He⁺ in a cavity of radius 1 and in an electric field of 5: a lower bound from the local energy, built term by term

An electron moves at distance r from a nucleus of charge 2 fixed at the origin. An electric field of 5 is parallel to z. A hard wall confines it to r ≤ 1. E is the ground-state energy. In atomic units
  H = −∇²/2 + V, with V = 5z − 2/r.
A large variational calculation gives E ≈ −0.76684 (computed). The task is to prove a lower bound without a basis set.

The configurations are |z| ≤ r with r ≤ 1. The lowest state is unique and has no nodes, so it is a function of r and z. With Δ = ∇²,
  |∇r|² = 1, |∇z|² = 1, ∇r·∇z = z/r, Δr = 2/r, Δz = 0.

The local energy of φ = exp(−S) is
  W = Hφ/φ = V + ΔS/2 − |∇S|²/2.
For any state ψ of this form, integration by parts gives ⟨ψ|H − W|ψ⟩ = ∫|∇ψ − ψ∇φ/φ|²/2 ≥ 0, so E ≥ inf W (Barta's inequality). Here S must be finite inside the region. It may have cusps, but no kink across a surface, which would add a delta function to W. W is concave in the coefficients of S, so optimizing them is a convex problem with one constraint for each configuration, and only a few constraints are active. Adding a multiple of f to S changes W at the rate Δf/2 − ∇S·∇f. It can raise the best bound by at most its coefficient times the sum of these rates, weighted by the active constraints' Lagrange multipliers. Limits are for ε → 0⁺. Where W diverges, the constraint is that its leading coefficient is not negative, and the rates are those of that coefficient. The rates use the printed coefficients. Multipliers and optimized values are only computed. The multipliers add up to 1, apart from those where W diverges, and negligible ones are left out. “Proved” means that W ≥ the bound, with its denominators cleared, was verified rigorously for all configurations by Bernstein subdivision. Proved bounds are rounded down, and the gaps and their percentages come from the bounds and E as printed.

Start with S = αr + βz + γ ln(1 − r), for which
  W = (α − 2)/r − β²/2 + 5z − γ/(r(1 − r)) − γ/(2(1 − r)²) − (α − γ/(1 − r))²/2 − βz(α − γ/(1 − r))/r.
With γ = −0.9, β = 0.75 and α = 1.2, E ≥ −1.44 is proved, which leaves a gap of 0.67 to the computed E.
At the optimum, the active constraints are:
  (1) r = 0.63, z = −0.63 (along −z): multiplier 0.57
  (2) r = 0.167, z = 0.167 (along +z): multiplier 0.38
  (3) r = 0.88, z = 0.88 (along +z): multiplier 0.05
Constraint (1) lies on z = −r, where
  W = (α − 2)/r − 5r − γ/(r(1 − r)) − γ/(2(1 − r)²) − (α − β − γ/(1 − r))²/2.

Each new term comes from a scan of simple ones, with constants sized from the variational wave function. Every candidate in turn is added, with all the coefficients roughly optimized, and one is picked by how much of the gap it closes, with a penalty for a long Δf. The other candidates shown are sampled afterwards, favouring those that gain, but leaving out any that beat it or nearly tie. Pairs of the candidates shown are tried too, though some may be skipped. A pair is kept only if it looks clearly better than those tried that include the term picked and have no tiny coefficient. The search also tries dropping a term that it added earlier, or changing any constant in it. These tries are reported only when they are adopted.

Round 1. About 55 candidates are tried for a term δf, including these:
  f = 1/(0.5 + r − z), Δf = −2/(r(0.5 + r − z)²) + 4/(0.5 + r − z)³ − 4z/(r(0.5 + r − z)³).
  f = ln(0.1 + r²), Δf = 6/(0.1 + r²) − 4r²/(0.1 + r²)².
  f = z³/(0.5 + r)², Δf = 6z/(0.5 + r)² − 16z³/(r(0.5 + r)³) + 6z³/(0.5 + r)⁴.
  f = ln(1 + r), Δf = 2/(r(1 + r)) − 1/(1 + r)².
  f = z³/r², Δf = 6z/r² − 10z³/r⁴.
  f = ln(0.5 + r − z), Δf = 4/(r(1 + 2r − 2z)²).
  f = rz, Δf = 4z/r.
With all the coefficients optimized again:
  f | rates at (1), (2), (3) | weighted sum | best δ | bound
  1/(0.5 + r − z) | 2.1, −24, −4.5 | −8.1 | −0.065 | −1.15
  ln(0.1 + r²) | −4.5, 12, −18 | 1.1 | 0.038 | −1.38
  z³/(0.5 + r)² | 1.9, −0.030, −7.0 | 0.72 | 0.11 | −1.37
  ln(1 + r) | −0.983, 2.17, −4.56 | 0.036 | 0.30 | −1.42
  z³/r² | 6.1, −15, −12 | −2.8 | −0.017 | −1.39
  ln(0.5 + r − z) | −3.0, 12, 2.3 | 3.0 | 0.16 | −1.14
  rz | 1.6, 0.99, −15 | 0.54 | 0.070 | −1.41
Keep ln(0.5 + r − z), so that S = αr + βz + γ ln(1 − r) + δ ln(0.5 + r − z).
With δ = 0.15, γ = −0.91, β = 0.94 and α = 0.94, E ≥ −1.15 is proved, which leaves a gap of 0.38.
At the optimum, the active constraints are:
  (1) r = 0.53, z = −0.53 (along −z): multiplier 0.52
  (2) r = 0.256, z = 0.083 (at 71° to +z): multiplier 0.43
  (3) r = 0.896, z = 0.896 (along +z): multiplier 0.05
Constraint (3) lies on z = r, where
  W = (α + 2δ − 2)/r + 5r − γ/(r(1 − r)) − γ/(2(1 − r)²) − (α + β − γ/(1 − r))²/2.

Round 2. About 55 candidates are tried for a term ηf, including these:
  f = r³z, Δf = 18rz.
  f = r², Δf = 6.
  f = r² − z², Δf = 4.
  f = z²/(1 + r)², Δf = 2/(1 + r)² − 12z²/(r(1 + r)³) + 6z²/(1 + r)⁴.
  f = ln(0.5 + r²), Δf = 6/(0.5 + r²) − 4r²/(0.5 + r²)².
  f = r²/(1 + r), Δf = 6/(1 + r) − 6r/(1 + r)² + 2r²/(1 + r)³.
  f = ln(0.5 + r² − z²), Δf = 8/(1 + 2r² − 2z²)².
With all the coefficients optimized again:
  f | rates at (1), (2), (3) | weighted sum | best η | bound
  r³z | −1.3, 0.12, −23 | −1.8 | −0.21 | −0.94
  r² | 0.74, 1.7, −16 | 0.32 | 0.18 | −1.10
  r² − z² | 2, 0.91, 2 | 1.5 | 0.088 | −1.07
  z²/(1 + r)² | −0.94, 0.42, −3.1 | −0.46 | −0.14 | −1.11
  ln(0.5 + r²) | 0.031, 2.5, −13 | 0.44 | 0.12 | −1.09
  r²/(1 + r) | 0.14, 0.98, −6.7 | 0.16 | 0.36 | −1.09
  ln(0.5 + r² − z²) | 4, 1.2, 4 | 2.8 | 0.036 | −1.10
Keep r³z, so that S = αr + βz + γ ln(1 − r) + δ ln(0.5 + r − z) + ηr³z.
With η = −0.2, δ = 0.15, γ = −1, β = 0.87 and α = 0.85, E ≥ −0.946 is proved, which leaves a gap of 0.18.
At the optimum, the active constraints are:
  (1) r = 0.286, z = 0.075 (at 75° to +z): multiplier 0.67
  (2) r = 0.646, z = −0.557 (at 150° to +z): multiplier 0.33
  (3) r = 1 − ε, z = ε − 1 (at the wall, along −z): ε²W → −γ²/2 − γ/2, multiplier 2.3

Round 3. About 50 candidates are tried for a term ζf, including these:
  f = z/(1 + r)², Δf = 6z/(1 + r)⁴ − 8z/(r(1 + r)³).
  f = ln(0.3 + r + z), Δf = 60/(r(3 + 10r + 10z)²).
  f = z²/(0.2 + r), Δf = 2/(0.2 + r) − 6z²/(r(0.2 + r)²) + 2z²/(0.2 + r)³.
  f = 1/(1 + r + z), Δf = −2/(r(1 + r + z)²) + 4/(1 + r + z)³ + 4z/(r(1 + r + z)³).
  f = r²/(0.5 + r), Δf = 6/(0.5 + r) − 6r/(0.5 + r)² + 2r²/(0.5 + r)³.
  f = z³/r².
  f = ln(1 + r + z), Δf = 2/(r(1 + r + z)²).
With all the coefficients optimized again:
  f | rates at (1), (2), (3) | weighted sum | best ζ | bound
  z/(1 + r)² | −1.0, 0.70, 0 | −0.44 | −0.36 | −0.804
  ln(0.3 + r + z) | −3.5, 1.4, 0 | −1.9 | −0.045 | −0.905
  z²/(0.2 + r) | 1.5, −2.4, 0 | 0.21 | no gain (meaning under about 1% of what is left to gain)
  1/(1 + r + z) | 1.2, −0.55, 0 | 0.62 | 0.17 | −0.877
  r²/(0.5 + r) | 1.0, −1.2, 0 | 0.27 | 0.24 | −0.889
  z³/r² | 2.3, 2.6, 0 | 2.4 | 0.011 | −0.927
  ln(1 + r + z) | −1.0, 0.72, 0 | −0.43 | −0.30 | −0.855
Keep z/(1 + r)², so that S = αr + βz + γ ln(1 − r) + δ ln(0.5 + r − z) + ηr³z + ζz/(1 + r)².
With ζ = −0.36, η = −0.24, δ = 0.025, γ = −0.9999, β = 0.952 and α = 0.976, E ≥ −0.806 is proved, which leaves a gap of 0.039.
At the optimum, the active constraints are:
  (1) r = 0.364, z = 0.22 (at 53° to +z): multiplier 0.497
  (2) r = 0.48, z = −0.48 (along −z): multiplier 0.46
  (3) r = 0.12, z = −0.12 (along −z): multiplier 0.04
  (4) r = 0.967, z = −0.967 (along −z): multiplier 0.003

Round 4. About 50 candidates are tried for a term κf, including these:
  f = r³, Δf = 12r.
  f = ln(0.1 + r²).
  f = ln(1 + r).
  f = z³, Δf = 6z.
With all the coefficients optimized again:
  f | rates at (1), (2), (3), (4) | weighted sum | best κ | bound
  r³ | 0.97, 1.4, 0.66, −82 | 0.91 | 0.014 | −0.798
  ln(0.1 + r²) | −1.6, −1.4, 21, −57 | −0.77 | −0.0072 | −0.801
  ln(1 + r) | −0.50, −0.27, 5.7, −15 | −0.19 | −0.036 | −0.802
  z³ | 0.33, 0.043, −0.30, 85 | 0.43 | 0.0016 | −0.804
Keep r³, so that S = αr + βz + γ ln(1 − r) + δ ln(0.5 + r − z) + ηr³z + ζz/(1 + r)² + κr³.
With κ = 0.015, ζ = −0.33, η = −0.23, δ = 0.034, γ = −0.998, β = 0.946 and α = 0.9586, E ≥ −0.799 is proved, which leaves a gap of 0.032.
At the optimum, the active constraints are:
  (1) r = 0.595, z = −0.327 (at 123° to +z): multiplier 0.48
  (2) r = 0.32, z = 0.16 (at 60° to +z): multiplier 0.39
  (3) r = 0.1, z = −0.1 (along −z): multiplier 0.1
  (4) r = 0.9, z = −0.17 (at 101° to +z): multiplier 0.03

Round 5. About 50 candidates are tried for a term νf, including these:
  f = z/(0.2 + r²), Δf = 8r²z/(0.2 + r²)³ − 10z/(0.2 + r²)².
  f = 1/(0.1 + r + z), Δf = −2/(r(0.1 + r + z)²) + 4/(0.1 + r + z)³ + 4z/(r(0.1 + r + z)³).
  f = 1/(0.3 + r + z), Δf = −2/(r(0.3 + r + z)²) + 4/(0.3 + r + z)³ + 4z/(r(0.3 + r + z)³).
  f = z/(0.2 + r), Δf = 2z/(0.2 + r)³ − 4z/(r(0.2 + r)²).
With all the coefficients optimized again:
  f | rates at (1), (2), (3), (4) | weighted sum | best ν | bound
  z/(0.2 + r²) | 0.82, −9.6, 17, −1.6 | −1.7 | −0.0080 | −0.790
  1/(0.1 + r + z) | 20, 20, −1000, 15 | −82 | −0.00012 | −0.793
  1/(0.3 + r + z) | 5.6, 9.1, −110, 9.4 | −4.5 | −0.0017 | −0.792
  z/(0.2 + r) | 0.97, −4.6, 22, −0.057 | 0.87 | 0.016 | −0.791
Keep z/(0.2 + r²), so that S = αr + βz + γ ln(1 − r) + δ ln(0.5 + r − z) + ηr³z + ζz/(1 + r)² + κr³ + νz/(0.2 + r²).
With ν = −0.008, κ = 0.02, ζ = −0.28, η = −0.227, δ = 0.025, γ = −0.995, β = 0.936 and α = 0.966, E ≥ −0.791 is proved, which leaves a gap of 0.024.

In all, S = 0.966r + 0.936z − 0.995 ln(1 − r) + 0.025 ln(0.5 + r − z) − 0.227r³z − 0.28z/(1 + r)² + 0.02r³ − 0.008z/(0.2 + r²)
gives E ≥ −0.791. The gap is 3.6% of the first one. Optimized, all the terms give −0.790, and leaving out one that was added earlier would give:
  without ln(0.5 + r − z): −0.813
  without r³z: −1.08
  without z/(1 + r)²: −0.812
  without r³: −0.800